Two-electron density-matrix bounds for doublet NiF, (9e, 6o)

The bond length is set to 1.71 Å. H is the Coulomb Hamiltonian of 9 electrons in the 6 natural orbitals of a ²A₂ CASSCF/def2-SVP solution, with 14 inner orbitals (8 a₁, 3 b₁, 3 b₂) kept full. This finite model is defined by its integrals in double precision, and its lower bounds say nothing about the continuum.

Orbitals (C2v labels; main atomic weights):
1 (b₁), 2 (b₂): Ni 3dπ
3 (a₁): F 2pσ
4 (a₁): σ on Ni; Ni 3d 52%, Ni 4s 45%
5 (a₂): Ni 3dδ
6 (a₁): σ on Ni; Ni 4s 44%, Ni 3d 43%

The determinant Φ with occupations |222210⟩ and unpaired spins up lies at −1605.8940 hartree. E is H's lowest doublet eigenvalue, in millihartree (mEh) from there, and −E will be called the correlation energy. How closely does each positivity condition bound E, and what does it forbid?

Energy bounds are rounded outwards (lower ones down, upper ones up). The gaps and percentages that follow come from the printed numbers, and are rounded up where marked ≤ and down where marked ≥.

⟨H⟩ is linear in the one- and two-electron density matrices (the moments), so its minimum under conditions that every state obeys is a lower bound, here certified in interval arithmetic. The minimizing moments are called the optimum. With annihilators a, occupations n = a†a and their total N, ⟨B†B⟩ ≥ 0 for any linear combination B of monomials aa (D), a†a† (Q) or a†a (G). For aaa (T1) or a†aa (T2), the three-electron terms cancel in ⟨B†B + BB†⟩ ≥ 0. With S_z = S = 1/2, the sum rules are ⟨X(N↑ − 5)⟩ = ⟨X(N↓ − 4)⟩ = ⟨XS₊⟩ = 0 for X = 1 or a†a. They fix 10 ↑↑, 20 ↑↓ and 6 ↓↓ electron pairs, and 0, 2 and 1 hole pairs. The 276 distinct moments fill blocks of these sizes.
operators | A₁ | A₂ | B₁ | B₂
D, Q, ΔS_z = 0 | 12 | 8 | 8 | 8
D, Q, ΔS_z = ±1 | 3 | 4 | 4 | 4
G, ΔS_z = 0 | 24 | 16 | 16 | 16
G, ΔS_z = ±1 | 12 | 8 | 8 | 8
T1, ΔS_z = ±1/2 | 21 | 23 | 23 | 23
T1, ΔS_z = ±3/2 | 2 | 6 | 6 | 6
T2, ΔS_z = ±1/2 | 81 | 75 | 75 | 75
T2, ΔS_z = ±3/2 | 21 | 23 | 23 | 23

H couples Φ by V = 148 mEh to a function with occupations |222012⟩ that lies Δ = 153 above it, so those two alone reach about Δ/2 − √(V² + Δ²/4) = −90. Full CI (17 ²A₂ functions) gives a state Ψ with the leading weights |222210⟩ 0.592, |222012⟩ 0.227, |222111⟩ 0.180, |220212⟩ 0.00032, |112221⟩ 0.00029 and occupations 1.999, 1.999, 1.999, 1.366, 1.000, 0.635. With such a weight, Φ may lie well above the Hartree–Fock determinant, which would make relative gaps look smaller. Ψ proves E ≤ −106.4308 and is numerically exact, so a lower bound's gap to that is its own slack. Among cheaper upper bounds, CISD (13 functions) gives −106.4208, with excitations counted by orbital occupations.

In the ladder, Pauli caps each spin orbital at one electron. An eigenvalue is the least value of a condition's mean square over B with coefficients of norm 1, and the last column has those below −10⁻⁵ of the next two conditions, at each optimum.
conditions | E ≥ | gap | gap over −E | seconds | eigenvalues
D | −6198 | 6091.5692 | 5724% | 0.04 | Q −3.5, G −12
D+Pauli | −3380 | 3273.5692 | 3076% | 0.03 | Q −1.0, G −6.4
DQ | −109.84 | 3.4092 | 3.2% | 0.05 | G −0.14, T1 −0.15
DG | −131.9 | 25.4692 | 24% | 0.07 | Q −0.28, T1 −0.12
DQG | −106.4404 | 0.0096 | 0.0090% | 0.09 | T1 −0.00006, T2 −0.00030
DQG+T1 | −106.4396 | 0.0088 | 0.0083% | 0.2 | T2 −0.00029
DQG+T2 | −106.4309 | 0.0001 | ≤ 0.000094% | 0.6 | –
DQG+T1+T2 | −106.4309 | 0.0001 | ≤ 0.000094% | 0.7 | –

D alone lets orbital 3 [F 2pσ] hold 4.39 electrons, and Pauli closes 46% of the D gap.

The D+Pauli optimum violates Q, for example on orbitals 4 [σ on Ni] and 5 [Ni 3dδ]. For B = a†₄↓a†₅↑, B†B = (1−n₄↓)(1−n₅↑) = 1 − n₄↓ − n₅↑ + n₄↓n₅↑ has the mean 0.120 in Ψ, but −0.996 in that optimum. In all, Q closes 99.9% of the D+Pauli gap. Imposing this inequality alone gives E ≥ −3359, or 0.6% of the gain from Q. All of Q on these 2 orbitals gives E ≥ −3272, or 3.3% of that gain.

The DQ optimum violates G, for example on orbitals 4, 6 [σ on Ni]. Take B₁ = a†₆↑a₄↑ and B₂ = a†₄↓a₆↓.
rounded mean of | Ψ | DQ
B₁†B₁ = n₄↑(1−n₆↑) = n₄↑ − n₄↑n₆↑ | 0.622 | 0.595
B₂†B₂ = (1−n₄↓)n₆↓ = n₆↓ − n₄↓n₆↓ | 0.257 | 0.096
B₁†B₂ = a†₄↑a₆↑a†₄↓a₆↓ = a†₄↑a†₄↓a₆↓a₆↑ | −0.367 | −0.354
In the last column the cross term's size exceeds the Cauchy–Schwarz limit √(0.595×0.096) = 0.239. For B = B₁ + 2B₂, ⟨B†B⟩ = 0.595 + 4×0.096 − 4×0.354 = −0.437, against 0.182 in Ψ. In all, G closes 99.7% of the DQ gap. Imposing this 2×2 block alone gives E ≥ −109.55, or 8.5% of the gain from G. All of G on these 2 orbitals gives E ≥ −108.71, or 33% of that gain.

The DG optimum violates Q, for example on orbital 5 [Ni 3dδ]. For B = a†₅↑a†₅↓, B†B = (1−n₅↑)(1−n₅↓) = 1 − n₅↑ − n₅↓ + n₅↑n₅↓ has the rounded mean 0.000 in Ψ, but −0.063 in that optimum. In all, Q closes 99.96% of the DG gap. Imposing this inequality alone gives E ≥ −131.4, or 2.0% of the gain from Q.

The DQG optimum violates T1, for example on orbitals 1, 2 [Ni 3dπ], 4 [σ on Ni], 5 [Ni 3dδ] and 6 [σ on Ni]. Take B₁ = a₄↓a₂↑a₁↓, B₂ = a₄↓a₂↓a₁↑, B₃ = a₆↓a₆↑a₅↓ and B₄ = a₆↑a₅↓a₄↓, with {B₁†, B₃} = {B₂†, B₃} = 0 (braces are anticommutators).
rounded mean of | Ψ | DQG
{B₁†, B₁} = n₁↓n₂↑n₄↓ + (1−n₁↓)(1−n₂↑)(1−n₄↓) = 1 − n₁↓ − n₂↑ − n₄↓ + n₁↓n₂↑ + n₁↓n₄↓ + n₂↑n₄↓ | 0.622594 | 0.622541
{B₂†, B₂} = n₁↑n₂↓n₄↓ + (1−n₁↑)(1−n₂↓)(1−n₄↓) | 0.622594 | 0.622541
{B₃†, B₃} = n₅↓n₆↑n₆↓ + (1−n₅↓)(1−n₆↑)(1−n₆↓) | 0.592195 | 0.592264
{B₄†, B₄} = n₄↓n₅↓n₆↑ + (1−n₄↓)(1−n₅↓)(1−n₆↑) | 0.030384 | 0.030411
{B₁†, B₂} = [n₄↓ + (1−n₄↓)]a†₁↓a†₂↑a₂↓a₁↑ = a†₁↓a†₂↑a₂↓a₁↑ | −0.000172 | −0.000152
{B₁†, B₄} = [n₄↓ + (1−n₄↓)]a†₁↓a†₂↑a₆↑a₅↓ = a†₁↓a†₂↑a₆↑a₅↓ | 0.008483 | 0.008786
{B₂†, B₄} = [n₄↓ + (1−n₄↓)]a†₁↑a†₂↓a₆↑a₅↓ = a†₁↑a†₂↓a₆↑a₅↓ | −0.008483 | −0.008787
{B₃†, B₄} = [n₅↓n₆↑ − (1−n₅↓)(1−n₆↑)]a†₆↓a₄↓ = −(1 − n₅↓ − n₆↑)a†₆↓a₄↓ | −0.133585 | −0.133710
For B = B₁ − B₂ − 14B₃ − 62B₄, the last column gives ⟨B†B + BB†⟩ = 0.622541 + 0.622541 + 196×0.592264 + 3844×0.030411 + 2×0.000152 − 124×0.008786 − 124×0.008787 − 1736×0.133710 = −0.070598, against 0.104504 in Ψ. In all, T1 closes 8.3% of the DQG gap. Imposing this 4×4 block alone gains next to nothing. All of T1 on these 5 orbitals gives E ≥ −106.4398, or 75% of the gain from T1.

The DQG optimum violates T2, for example on orbitals 4 [σ on Ni], 5 [Ni 3dδ] and 6 [σ on Ni]. Take B₁ = a†₄↑a₆↓a₅↓ and B₂ = a†₄↑a₅↓a₄↓.
rounded mean of | Ψ | DQG
{B₁†, B₁} = (1−n₄↑)n₅↓n₆↓ + n₄↑(1−n₅↓)(1−n₆↓) = n₄↑ − n₄↑n₅↓ − n₄↑n₆↓ + n₅↓n₆↓ | 0.59214 | 0.59216
{B₂†, B₂} = (1−n₄↑)n₄↓n₅↓ + n₄↑(1−n₄↓)(1−n₅↓) | 0.03008 | 0.03005
{B₁†, B₂} = −[(1−n₄↑)n₅↓ − n₄↑(1−n₅↓)]a†₆↓a₄↓ = (n₄↑ − n₅↓)a†₆↓a₄↓ | 0.13347 | 0.13359
For B = 2B₁ − 9B₂, the last column gives ⟨B†B + BB†⟩ = 4×0.59216 + 81×0.03005 − 36×0.13359 = −0.00655, against 0.00012 in Ψ. In all, T2 closes 99% of the DQG gap. Imposing this 2×2 block alone gives E ≥ −106.4393, or 12% of the gain from T2. All of T2 on these 3 orbitals gives E ≥ −106.4389, or 16% of that gain.

The DQG+T1 optimum violates T2, for example on orbitals 1, 2 [Ni 3dπ], 5 [Ni 3dδ] and 6 [σ on Ni]. Take B₁ = a†₆↑a₂↓a₁↓, B₂ = a†₂↑a₅↓a₂↓ and B₃ = a†₂↑a₆↓a₁↓.
rounded mean of | Ψ | DQG+T1
{B₁†, B₁} = n₁↓n₂↓(1−n₆↑) + (1−n₁↓)(1−n₂↓)n₆↑ = n₆↑ + n₁↓n₂↓ − n₁↓n₆↑ − n₂↓n₆↑ | 0.62223 | 0.62219
{B₂†, B₂} = (1−n₂↑)n₂↓n₅↓ + n₂↑(1−n₂↓)(1−n₅↓) | 0.00017 | 0.00014
{B₃†, B₃} = n₁↓(1−n₂↑)n₆↓ + (1−n₁↓)n₂↑(1−n₆↓) | 0.00008 | 0.00008
{B₁†, B₂} = [n₂↓ + (1−n₂↓)]a†₁↓a†₂↑a₆↑a₅↓ = a†₁↓a†₂↑a₆↑a₅↓ | 0.00848 | 0.00850
{B₁†, B₃} = −[n₁↓ + (1−n₁↓)]a†₂↑a†₂↓a₆↓a₆↑ = −a†₂↑a†₂↓a₆↓a₆↑ | 0.00702 | 0.00765
{B₂†, B₃} = [(1−n₂↑) + n₂↑]a†₂↓a†₅↓a₆↓a₁↓ = a†₂↓a†₅↓a₆↓a₁↓ | 0.00011 | −0.00002
For B = B₁ − 25B₂ − 29B₃, the last column gives ⟨B†B + BB†⟩ = 0.62219 + 625×0.00014 + 841×0.00008 − 50×0.00850 − 58×0.00765 − 1450×0.00002 = −0.12073, against 0.12410 in Ψ. In all, T2 closes 99% of the DQG+T1 gap. Imposing this 3×3 block alone gives E ≥ −106.4379, or 20% of the gain from T2. All of T2 on these 4 orbitals gives E ≥ −106.4344, or 60% of that gain.

The optima's moments, here and above, are uncertified. In this selection, n with no arrow counts both spins, and S is an orbital's spin.
rounded mean of | Ψ | DQG+T1+T2 | DQG+T1 | DQG | DQ
n₁, n₂ | 1.999 | 1.999 | 1.999 | 1.999 | 1.890
n₃ | 1.999 | 1.999 | 1.999 | 1.999 | 1.978
n₄ | 1.366 | 1.366 | 1.366 | 1.366 | 1.352
n₅ | 1.000 | 1.000 | 1.001 | 1.001 | 1.242
n₆ | 0.635 | 0.635 | 0.635 | 0.635 | 0.648
a†₆↑a†₆↓a₄↓a₄↑ | −0.367 | −0.367 | −0.366 | −0.366 | −0.354
a†₆↑a†₆↓a₃↓a₃↑ | −0.014 | −0.014 | −0.014 | −0.014 | −0.016
a†₄↑a†₄↓a₃↓a₃↑ | 0.008 | 0.008 | 0.008 | 0.008 | 0.010
S₅·S₆ | −0.090 | −0.090 | −0.090 | −0.090 | −0.115
S₄·S₅ | −0.090 | −0.090 | −0.090 | −0.090 | −0.102

So −106.4309 ≤ E ≤ −106.4308. CISD provably holds at least 106.4208/106.4404 ≥ 99.9% of the correlation energy by DQG, and 106.4208/106.4309 ≥ 99.9% by DQG+T1+T2.